Kambe's coupling scheme for a Heisenberg magnet on a graph of seven sites and 15 bonds

Site i has spin sᵢ and spin vector Sᵢ (ħ = 1). Find the lowest eigenvalue E₀, and the fields h at which the magnetization jumps when −hΣᵢ Sᵢᶻ is added, for
  (a) H = 2S₁·S₂ + 6S₁·S₅ + S₁·S₆ + S₁·S₇ + 6S₂·S₅ + S₂·S₆ + S₂·S₇ + 6S₃·S₅ + S₃·S₆ + S₃·S₇ + 6S₄·S₅ + S₄·S₆ + S₄·S₇ + S₅·S₆ + S₅·S₇, with all spins 1/2
  (b) H = −S₁·S₂ + 5S₁·S₅ + 2S₁·S₆ + 2S₁·S₇ + 5S₂·S₅ + 2S₂·S₆ + 2S₂·S₇ + 5S₃·S₅ + 2S₃·S₆ + 2S₃·S₇ + 5S₄·S₅ + 2S₄·S₆ + 2S₄·S₇ + 2S₅·S₆ + 2S₅·S₇, with all spins 1/2
  (c) H = 6S₁·S₂ + S₁·S₅ + S₁·S₆ + S₁·S₇ + S₂·S₅ + S₂·S₆ + S₂·S₇ + S₃·S₅ + S₃·S₆ + S₃·S₇ + S₄·S₅ + S₄·S₆ + S₄·S₇ + S₅·S₆ + S₅·S₇, with all spins 1
  (d) H = 2S₁·S₂ + 3S₁·S₅ + 3S₁·S₆ + 3S₁·S₇ + 3S₂·S₅ + 3S₂·S₆ + 3S₂·S₇ + 3S₃·S₅ + 3S₃·S₆ + 3S₃·S₇ + 3S₄·S₅ + 3S₄·S₆ + 3S₄·S₇ + 3S₅·S₆ + 3S₅·S₇, with all spins 1/2

(a) Let A = S₁ + S₂, B = S₃ + S₄, C = A + B, D = C + S₅, F = S₆ + S₇, S = D + F. Then
  H = 2S₁·S₂ + 6C·S₅ + D·F = A² − 3C² + (5/2)D² − (1/2)F² + (1/2)S² − 15/4.
These squares commute, a group of spin p has the square p(p + 1), and only the triangle rule ties their spins. For each spin of each group, keep the least sum of the terms within it, with the spins of its two parts that reach it:
  For A, spin 0 gives 0; 1 gives 2
  For B, spin 0 gives 0; 1 gives 0
  For C, spin 0 from (0, 0) gives 0; 1 from (0, 1) gives −6; 2 from (1, 1) gives 2 − 18 = −16
  For D, spin 1/2 from (1, 1/2) gives −6 + 15/8 = −33/8; 3/2 from (2, 1/2) gives −16 + 75/8 = −53/8; 5/2 from (2, 1/2) gives −16 + 175/8 = 47/8
  For F, spin 0 gives 0; 1 gives −1
  For S, spin 1/2 from (3/2, 1) gives −53/8 − 1 + 3/8 = −29/4; 3/2 from (3/2, 1) gives −53/8 − 1 + 15/8 = −23/4; 5/2 from (3/2, 1) gives −53/8 − 1 + 35/8 = −13/4; 7/2 from (5/2, 1) gives 47/8 − 1 + 63/8 = 51/4

So E₀ = −29/4 − 15/4 = −11, at total spin 1/2. Minimizing each square separately would give −41/2, 86% too low. The slopes of the lower convex hull of the last line are the fields: the magnetization jumps to 3/2 at h = 3/2, to 5/2 at h = 5/2 and to 7/2 at h = 16.

(b) With the same groups,
  H = −S₁·S₂ + 5C·S₅ + 2D·F = −(1/2)A² − (5/2)C² + (3/2)D² − F² + S² − 9/8.
The least partial sums are
  For A, spin 0 gives 0; 1 gives −1
  For B, spin 0 gives 0; 1 gives 0
  For C, spin 0 from (1, 1) gives −1; 1 from (1, 0) gives −1 − 5 = −6; 2 from (1, 1) gives −1 − 15 = −16
  For D, spin 1/2 from (1, 1/2) gives −6 + 9/8 = −39/8; 3/2 from (2, 1/2) gives −16 + 45/8 = −83/8; 5/2 from (2, 1/2) gives −16 + 105/8 = −23/8
  For F, spin 0 gives 0; 1 gives −2
  For S, spin 1/2 from (3/2, 1) gives −83/8 − 2 + 3/4 = −93/8; 3/2 from (3/2, 1) gives −83/8 − 2 + 15/4 = −69/8; 5/2 from (3/2, 1) gives −83/8 − 2 + 35/4 = −29/8; 7/2 from (5/2, 1) gives −23/8 − 2 + 63/4 = 87/8

So E₀ = −93/8 − 9/8 = −51/4, at total spin 1/2. Minimizing each square separately would give −69/4, 35% too low. The magnetization jumps to 3/2 at h = 3, to 5/2 at h = 5 and to 7/2 at h = 29/2.

(c) With the same groups,
  H = 6S₁·S₂ + C·S₅ + D·F = 3A² − (1/2)C² − (1/2)F² + (1/2)S² − 13.
The least partial sums are
  For A, spin 0 gives 0; 1 gives 6; 2 gives 18
  For B, spin 0 gives 0; 1 gives 0; 2 gives 0
  For C, spin 0 from (0, 0) gives 0; 1 from (0, 1) gives −1; 2 from (0, 2) gives −3; 3 from (1, 2) gives 6 − 6 = 0; 4 from (2, 2) gives 18 − 10 = 8
  For D, spin 0 from (1, 1) gives −1; 1 from (2, 1) gives −3; 2 from (2, 1) gives −3; 3 from (2, 1) gives −3; 4 from (3, 1) gives 0; 5 from (4, 1) gives 8
  For F, spin 0 gives 0; 1 gives −1; 2 gives −3
  For S, spin 0 from (2, 2) gives −3 − 3 = −6; 1 from (1, 2) gives −3 − 3 + 1 = −5; 2 from (1, 2) gives −3 − 3 + 3 = −3; 3 from (1, 2) gives −3 − 3 + 6 = 0; 4 from (2, 2) gives −3 − 3 + 10 = 4; 5 from (3, 2) gives −3 − 3 + 15 = 9; 6 from (4, 2) gives −3 + 21 = 18; 7 from (5, 2) gives 8 − 3 + 28 = 33

So E₀ = −6 − 13 = −19, at total spin 0. Minimizing each square separately would give −26, 37% too low. The magnetization jumps to 1 at h = 1, to 2 at h = 2, to 3 at h = 3, to 4 at h = 4, to 5 at h = 5, to 6 at h = 9 and to 7 at h = 15.

(d) With the same groups,
  H = 2S₁·S₂ + 3C·S₅ + 3D·F = A² − (3/2)C² − (3/2)F² + (3/2)S² − 21/8.
The least partial sums are
  For A, spin 0 gives 0; 1 gives 2
  For B, spin 0 gives 0; 1 gives 0
  For C, spin 0 from (0, 0) gives 0; 1 from (0, 1) gives −3; 2 from (1, 1) gives 2 − 9 = −7
  For D, spin 1/2 from (1, 1/2) gives −3; 3/2 from (2, 1/2) gives −7; 5/2 from (2, 1/2) gives −7
  For F, spin 0 gives 0; 1 gives −3
  For S, spin 1/2 from (3/2, 1) gives −7 − 3 + 9/8 = −71/8; 3/2 from (3/2, 1) gives −7 − 3 + 45/8 = −35/8; 5/2 from (3/2, 1) gives −7 − 3 + 105/8 = 25/8; 7/2 from (5/2, 1) gives −7 − 3 + 189/8 = 109/8

So E₀ = −71/8 − 21/8 = −23/2, at total spin 1/2. Minimizing each square separately would give −27/2, 17% too low. The magnetization jumps to 3/2 at h = 9/2, to 5/2 at h = 15/2 and to 7/2 at h = 21/2.